Ising model on the rock-salt lattice: how to share the energy among clusters

The infinite rock-salt lattice consists of the integer points (x, y, z), of type A where x + y + z is even and B where it is odd, with metric R² = x² + y² + z². Each site has a spin σ = ±1, and H = Σ J σᵢσⱼ − Σ h σᵢ, counting each pair once, with couplings labelled by symmetry class.

class | R² | example | pairs per site
1 | 1 | (0,0,0) to (1,0,0), A–B | 3
2 | 2 | (0,0,0) to (1,1,0), A–A | 3
2′ | 2 | (1,0,0) to (0,1,0), B–B | 3

Bound the ground-state energy per site, E₀, for (J₁, J₂, J₂′, h) = (3, 1, 1, 22), (4, 1, −2, 14) and (−5, 4, 3, 8).

With spatial averages M = ⟨σ⟩ and C = ⟨σᵢσⱼ⟩, the energy per site is E = 3J₁C₁ + 3J₂C₂ + 3J₂′C₂′ − (1/2)hM_A − (1/2)hM_B. If a cluster's energy ε averages to E over its symmetry images, then E₀ ≥ min ε. Equal shares divide each coefficient by the number of such terms in the cluster. Optimized shares, from a linear program, move weight between terms that are congruent under the lattice's symmetries. Consistent marginals also allow differences of congruent products that are not in H, which average to zero too. Every bound is checked exactly on all states. The clusters need not be nested, and a site's letter also stands for its value.

sites | cluster | terms in M_A, M_B, C₁, C₂, C₂′ | states up to symmetry
8 | a (0,0,0), b (1,0,0), c (0,1,0), d (1,1,0), e (0,0,1), f (1,0,1), g (0,1,1), k (1,1,1) | 4, 4, 12, 6, 6 | 35
9 | a (0,−1,0), b (−1,0,0), c (0,0,0), d (1,0,0), e (0,1,0), f (0,−1,1), g (−1,0,1), k (1,0,1), l (0,1,1) | 5, 4, 8, 8, 4 | 110
11 | a (0,0,−1), b (1,0,−1), c (0,−1,0), d (1,−1,0), e (−1,0,0), f (0,0,0), g (1,0,0), k (0,1,0), l (1,1,0), m (0,0,1), o (1,0,1) | 5, 6, 14, 8, 12 | 440
13 | a (0,0,−1), b (1,0,−1), c (1,1,−1), d (0,−1,0), e (1,−1,0), f (0,0,0), g (1,0,0), k (2,0,0), l (1,1,0), m (2,1,0), o (1,−1,1), p (1,0,1), r (2,0,1) | 6, 7, 18, 12, 12 | 828

The 8-site cluster can be checked by hand. The table below lists its states up to symmetry, with their sums of the terms in M_A, M_B, C₁, C₂, C₂′, and their energies.
For (3, 1, 1, 22), equal shares for (M_A, M_B, C₁, C₂, C₂′) are (−11/4, −11/4, 3/4, 1/2, 1/2), which gives ε₁ ≥ −11.
For (4, 1, −2, 14), equal shares are (−7/4, −7/4, 1, 1/2, −1), which gives ε₂ ≥ −31/2.
For (−5, 4, 3, 8), equal shares are (−1, −1, −5/4, 2, 3/2), which gives ε₃ ≥ −12.

abcdefgk | sums of its terms | 4ε₁ | 4ε₂ | 4ε₃
++++++++ | 4, 4, 12, 6, 6 | −28 | −20 | −8
+++++++− | 4, 2, 6, 6, 0 | −36 | −6 | −6
++++++−+ | 2, 4, 6, 0, 6 | −36 | −42 | −18
++++++−− | 2, 2, 4, 0, 0 | −32 | −12 | −36
+++++−−+ | 0, 4, 0, −2, 6 | −36 | −56 | 4
+++++−−− | 0, 2, 2, −2, 0 | −20 | −10 | −34
++++−++− | 4, 0, 0, 6, −2 | −36 | −8 | 20
++++−+−− | 2, 0, 2, 0, −2 | −20 | 2 | −30
++++−−−− | 0, 0, 4, −2, −2 | 4 | 20 | −48
+++−+−−+ | −2, 4, −6, 0, 6 | −28 | −62 | 58
+++−+−−− | −2, 2, 0, 0, 0 | 0 | 0 | 0
+++−−+++ | 2, 2, 0, 0, 0 | −44 | −28 | −16
+++−−++− | 2, 0, −2, 0, −2 | −32 | −14 | −10
+++−−+−+ | 0, 2, −2, −2, 0 | −32 | −26 | −14
+++−−+−− | 0, 0, 0, −2, −2 | −8 | 4 | −28
+++−−−−+ | −2, 2, −4, 0, 0 | −12 | −16 | 20
+++−−−−− | −2, 0, 2, 0, −2 | 24 | 30 | −14
++−+−++− | 4, −2, −6, 6, 0 | −28 | −26 | 70
++−+−+−− | 2, −2, 0, 0, 0 | 0 | 0 | 0
++−+−−+− | 2, −2, −4, 0, 0 | −12 | −16 | 20
++−+−−−− | 0, −2, 2, −2, 0 | 24 | 18 | −18
++−−−−++ | 0, 0, −4, −2, −2 | −20 | −12 | −8
++−−−−+− | 0, −2, −2, −2, 0 | 12 | 2 | 2
++−−−−−+ | −2, 0, −2, 0, −2 | 12 | 14 | 6
++−−−−−− | −2, −2, 4, 0, 0 | 56 | 44 | −4
+−−+−++− | 4, −4, −12, 6, 6 | −12 | −60 | 144
+−−+−+−− | 2, −4, −6, 0, 6 | 16 | −34 | 74
+−−+−−−− | 0, −4, 0, −2, 6 | 52 | 0 | 36
+−−−−−−+ | −2, −2, 0, 0, 0 | 44 | 28 | 16
+−−−−−−− | −2, −4, 6, 0, 6 | 96 | 42 | 30
−++−+−−+ | −4, 4, −12, 6, 6 | −12 | −60 | 144
−++−+−−− | −4, 2, −6, 6, 0 | 16 | 2 | 86
−++−−−−− | −4, 0, 0, 6, −2 | 52 | 48 | 52
−+−−−−−− | −4, −2, 6, 6, 0 | 96 | 78 | 42
−−−−−−−− | −4, −4, 12, 6, 6 | 148 | 92 | 56

For (3, 1, 1, 22), take σ = −1 only at (0,0,0), (1,1,1), with periods (2,0,0), (0,2,0), (0,0,2) (8-site cell). Its moments (M_A, M_B, C₁, C₂, C₂′) are (1/2, 1/2, 0, 0, 0), so E₀ ≤ −11. The table gives a lowest state of each cluster under equal shares, and its lower bounds. Gaps, in brackets, are relative to the ordering energy (a uniformly random configuration’s energy minus this one’s), 11. Consistent marginals gain nothing over optimized shares on these clusters. An entry “same” repeats the bound to its left.

sites | lowest state | equal | optimized
8 | +++−−+++ | −11 | same
9 | ++−++++++ | −73/5 (33%) | −37/3 (12%)
11 | +++++−−++++ | −1628/105 (41%) | −11
13 | ++++++−++++++ | −90/7 (17%) | −11

So E₀ = −11. On 9 sites equal shares pick ++−++++++, which, averaged over the cluster's symmetries, gives ⟨cf⟩ = −1 but ⟨fg⟩ = 1, although these are congruent.

For (4, 1, −2, 14), take σ = −1 only at (0,0,0), (1,1,0), (1,0,1), with periods (2,0,0), (0,2,0), (0,0,2) (8-site cell). Its moments are (−1/2, 1, −1/2, 0, 1), so E₀ ≤ −31/2. Gaps, in brackets, are relative to the ordering energy, 31/2. Consistent marginals gain nothing over optimized shares on these clusters.

sites | lowest state | equal | optimized
8 | +++−+−−+ | −31/2 | same
9 | ++−+++−−+ | −191/10 (23%) | −47/3 (1.1%)
11 | +++−+−++−++ | −1277/70 (18%) | −47/3 (1.1%)
13 | ++++−−+−−++++ | −47/3 (1.1%) | same

So E₀ = −31/2. On 9 sites equal shares pick ++−+++−−+, which gives ⟨c⟩ = −1 but ⟨f⟩ = 0.

For (−5, 4, 3, 8), take σ = −1 only where y ≡ 0 mod 2 (4-site cell). Its moments are (0, 0, 1/3, −1/3, −1/3), so E₀ ≤ −12. Gaps, in brackets, are relative to the ordering energy, 12. Consistent marginals gain nothing over optimized shares on these clusters.

sites | lowest state | equal | optimized
8 | ++++−−−− | −12 | same
9 | +−+−++−−+ | −233/10 (94%) | −44/3 (22%)
11 | ++−−+++−−++ | −1844/105 (46%) | −12
13 | ++−−−+++−−−++ | −268/21 (6.3%) | −12

So E₀ = −12. On 9 sites equal shares pick +−+−++−−+, which gives ⟨ac⟩ = 0 but ⟨af⟩ = 1.

The linear programs for the two largest clusters took 0.3 s on 11 sites and 0.3 s on 13 sites.